Extinction rate of a population with one-way infection and hopping

Each site of an infinite chain is empty (0) or holds a particle (1). Strings of adjacent sites change as follows:
1 → 0 at rate 1
10 → 11 at rate 0.5
10 → 01 and 01 → 10 at rate 1.5 each
Bound the gap α above the empty state: the supremum of the rates at which the mean particle number decays exponentially from every finite start.

Bounds are rounded outwards (lower ones down, upper ones up). Percentages come from the printed bounds.

Let [w] count the occurrences of a pattern w, with * for any site, and let a prime denote the expected rate of change. Empty sites can be eliminated, as in [10] = [1] − [11]. Then
[1]′ = −0.5[1] − 0.5[11]
[11]′ = 0.5[1] − 5.5[11] + 3.5[1*1] − 0.5[111]
[1*1]′ = 3.5[11] − 8[1*1] − 0.5[111] + 3.5[1**1] − 0.5[11*1]
[111]′ = 0.5[11] + 0.5[1*1] − 7[111] + 2[1*11] + 1.5[11*1] − 0.5[1111]

Lower bounds. These equations need not close. It is enough to find a combination F, at least a multiple of the particle number, with F′ ≤ −γF in every finite configuration; then α ≥ γ.
- F = [1] has F′ = −0.5[1] − 0.5[11]. On the configurations 1, 11, 101, 111, 1001, 1011, 1101, 1111, −F′/F is 0.50, 0.75, 0.50, 0.83, 0.50, 0.67, 0.67, 0.88. In general −F′ − 0.5F = 0.5[11] ≥ 0, so α ≥ 0.5.
- F = 10[1] − [11] = 9[1] + [01] has F′ = −5.5[1] + 0.5[11] − 3.5[1*1] + 0.5[111]. On the configurations 1, 11, 101, 111, 1001, 1011, 1101, 1111, −F′/F is 0.55, 0.55, 0.73, 0.66, 0.55, 0.67, 0.67, 0.72. In general −F′ − 0.55F = 0.05[11] + 3.5[101] + 3[111] ≥ 0, so α ≥ 0.55.
- F = 50[1] − 7[11] − 3[1*1] + [111] = 41[1] + 6[01] + 3[001] + 2[011] has F′ = −28.5[1] + 3.5[11] − 2[111] − 10.5[1**1] + 2[1*11] + 3[11*1] − 0.5[1111]. On the configurations 1, 11, 101, 111, 1001, 1011, 1101, 1111, −F′/F is 0.57, 0.58, 0.59, 0.60, 0.68, 0.65, 0.64, 0.65. In general −F′ − 0.57F = 0.49[11] + 1.71[101] + 3.14[111] + 10.5[1001] + 8.5[1011] + 7.5[1101] + 6[1111] ≥ 0, so α ≥ 0.57.

Upper bounds. Ending the process once its particles span more than 3 sites only speeds the decay. The shapes 1, 11, 101, 111 then have the generator G = [[−1.5,0.5,0,0], [2,−5.5,3,0.5], [2,3,−9,0.5], [0,2,1,−6.5]]. The vector f = (34, 31, 21, 15) has −Gf = (35.5, 32, 20.5, 14.5) ≤ 1.05f, so α ≤ 1.05. Widths 2, 4, 6, 9, 12 with f optimized give 1.27, 0.890, 0.726, 0.635, 0.606 (the last in 4 s).

An F with F′ ≥ −γF likewise gives α ≤ γ. Linear programs over the patterns up to each length, verified in integers, give:
length | α ≥ | α ≤ | seconds
1 | 0.500 | 1.00 | 0.2
2 | 0.550 | 0.892 | 0.2
3 | 0.574 | 0.768 | 0.2
4 | 0.584 | 0.698 | 0.2
5 | 0.589 | 0.657 | 0.3
6 | 0.591 | 0.633 | 0.4
8 | 0.592 | 0.610 | 4

So 0.592 ≤ α ≤ 0.606, a width of 2.3% of the upper bound. Counts of single sites reach 83% of the upper bound.